Coupled CH₃ and CD₃ tops in the dimethylammonium ion

In the dimethylammonium ion (SMILES C[NH2+]C), top 1 is a CH₃ on N and top 2 a CD₃ on N. Let φᵢ be top i's angle from the potential's minimum, right-handed about the bond that points out to it. With pᵢ = −i∂/∂φᵢ, yᵢ = 1 − cos 3φᵢ and sᵢ = sin 3φᵢ, the model on the torus is, in cm⁻¹,

H = 6.1p₁² + 3.62p₂² − 1.67p₁p₂ + 502y₁ + 502y₂ + 72y₁y₂ − 80s₁s₂.

The potential was fitted to MP2/def2-TZVP energies of relaxed structures (rms error 10 cm⁻¹), and the kinetic terms come from the moments of inertia; the rounded numbers define H. Each pᵢ is conserved modulo 3. Let E(σ₁,σ₂) be the lowest level with pᵢ ≡ σᵢ, and bound E(0,0), E(1,0), E(0,1), E(1,1) and E(1,−1) well enough to order them. All claims are about this model, not about experiment.

Bounds, including derived ones and the separated tops' levels, are rounded outwards (lower ones down, upper ones up), unless marked ≈. The percentage comes from the printed numbers.

First separate the tops, using −1.67p₁p₂ ≥ −0.835(p₁² + p₂²), 72y₁y₂ ≥ 0 and −80s₁s₂ ≥ −40(s₁² + s₂²). Then H ≥ h₁ + h₂, with h₁ = 5.265p₁² + 502y₁ − 40s₁² and h₂ = 2.785p₂² + 502y₂ − 40s₂². Plane waves with a bounded tail give their two lowest levels from below: h₁ has 98.469 and 291.799 for σ = 0, and 98.469 and 291.798 for σ = ±1; h₂ has 71.953 and 214.106 for σ = 0, and 71.953 and 214.106 for σ = ±1. The sum of the two tops' lowest levels bounds a sector's lowest level. The smaller sum with one top excited, β, bounds its next level.

In every sector the separable bound is 170.422, and β = 312.575.

Against the upper bound E(0,0) ≤ 202.905793 found below, this is 32.5 too low (16% of E(0,0), in 400 ms), whereas the product state closest to the last Ritz vector below gives E(0,0) ≤ 202.946, 0.040 higher. Switching on one coupling at a time (uncertified), −1.67p₁p₂ moves the level by −0.77 and leaves a slack of 18; 72y₁y₂ moves the level by 0.75 and leaves a slack of 0.75; −80s₁s₂ moves the level by −0.50 and leaves a slack of 14.

In waves with pᵢ = σᵢ + 3kᵢ, the diagonal is the kinetic energy plus 1076, and the elements for a step in (p₁, p₂) are −287 for ±(3, 0), −287 for ±(0, 3), 38 for ±(3, 3) and −2 for ±(3, −3). Keep |kᵢ| ≤ M. The Ritz vector's mean and variance, evaluated exactly, go into Temple's inequality with β. In the table it first beats the separable bound at M = 3, where it is 204.99 − 1824.6/(312.575 − 204.99) ≈ 188.0 for E(0,0). Differences between sectors are taken before the levels' bounds are rounded.

M | E(0,0) | E(1,0) − E(0,0) | E(0,1) − E(0,0) | E(1,1) − E(1,−1) | time
1 | no bound | no bound | no bound | no bound | 9 ms
2 | [76, 225] | [−157, 150] | [−154, 150] | [−164, 167] | 20 ms
3 | [188, 205] | [−19, 18] | [−19, 18] | [−21, 22] | 30 ms
4 | [201.7, 203.1] | [−1.5, 1.4] | [−1.7, 1.4] | [−1.9, 1.9] | 60 ms
5 | [202.853, 202.910] | [−0.07, 0.06] | [−0.09, 0.06] | [−0.10, 0.10] | 80 ms
6 | [202.9043, 202.9059] | [−0.0016, 0.0016] | [−0.0027, 0.0016] | [−0.0029, 0.0029] | 100 ms
7 | [202.905769, 202.905794] | [4.2×10⁻⁵, 9.3×10⁻⁵] | [−5.1×10⁻⁵, 2.6×10⁻⁵] | [−6×10⁻⁵, 6×10⁻⁵] | 200 ms
8 | [202.905792, 202.905793] | [6.756×10⁻⁵, 6.809×10⁻⁵] | [−3.0×10⁻⁷, 6.0×10⁻⁷] | [−7×10⁻⁷, 7×10⁻⁷] | 300 ms
9 | [202.905792, 202.905793] | [6.7826×10⁻⁵, 6.7830×10⁻⁵] | [3.160×10⁻⁷, 3.229×10⁻⁷] | [−6×10⁻⁹, 6×10⁻⁹] | 300 ms
10 | [202.905792, 202.905793] | [6.7828×10⁻⁵, 6.7829×10⁻⁵] | [3.2092×10⁻⁷, 3.2097×10⁻⁷] | [−2.9×10⁻¹¹, 2.6×10⁻¹¹] | 400 ms
11 | [202.905792, 202.905793] | [6.7828×10⁻⁵, 6.7829×10⁻⁵] | [3.2095×10⁻⁷, 3.2096×10⁻⁷] | [−1.32×10⁻¹², −1.10×10⁻¹²] | 600 ms
12 | [202.905792, 202.905793] | [6.7828×10⁻⁵, 6.7829×10⁻⁵] | [3.2095×10⁻⁷, 3.2096×10⁻⁷] | [−1.2136×10⁻¹², −1.2130×10⁻¹²] | 600 ms

The sign of E(1,0) − E(0,0) is fixed at M = 7, the sign of E(0,1) − E(0,0) is fixed at M = 9 and the sign of E(1,1) − E(1,−1) is fixed at M = 11. The last row's bounds also put E(1,0) − E(0,1) in [6.7507×10⁻⁵, 6.7508×10⁻⁵] and E(1,1) − E(1,0) in [3.2095×10⁻⁷, 3.2096×10⁻⁷], so the order in the dimethylammonium ion is E(0,0) < E(0,1) < E(1,0) < E(1,1) < E(1,−1). The splitting E(1,0) − E(0,0) is 2.0334 to 2.0335 MHz. For independent tops the splittings would add; here the mean of E(1,±1) departs from that by an amount in [−8.88×10⁻¹³, −8.86×10⁻¹³]. Alone, and uncertified, −1.67p₁p₂ would make E(1,1) − E(1,−1) equal to −3.3×10⁻¹², and −80s₁s₂ to 9.7×10⁻¹⁵.

Gaps and ratios use the printed bounds unless stated. Intermediate decimals and uncertified values are each rounded from full precision. The conclusions use the row M = 12.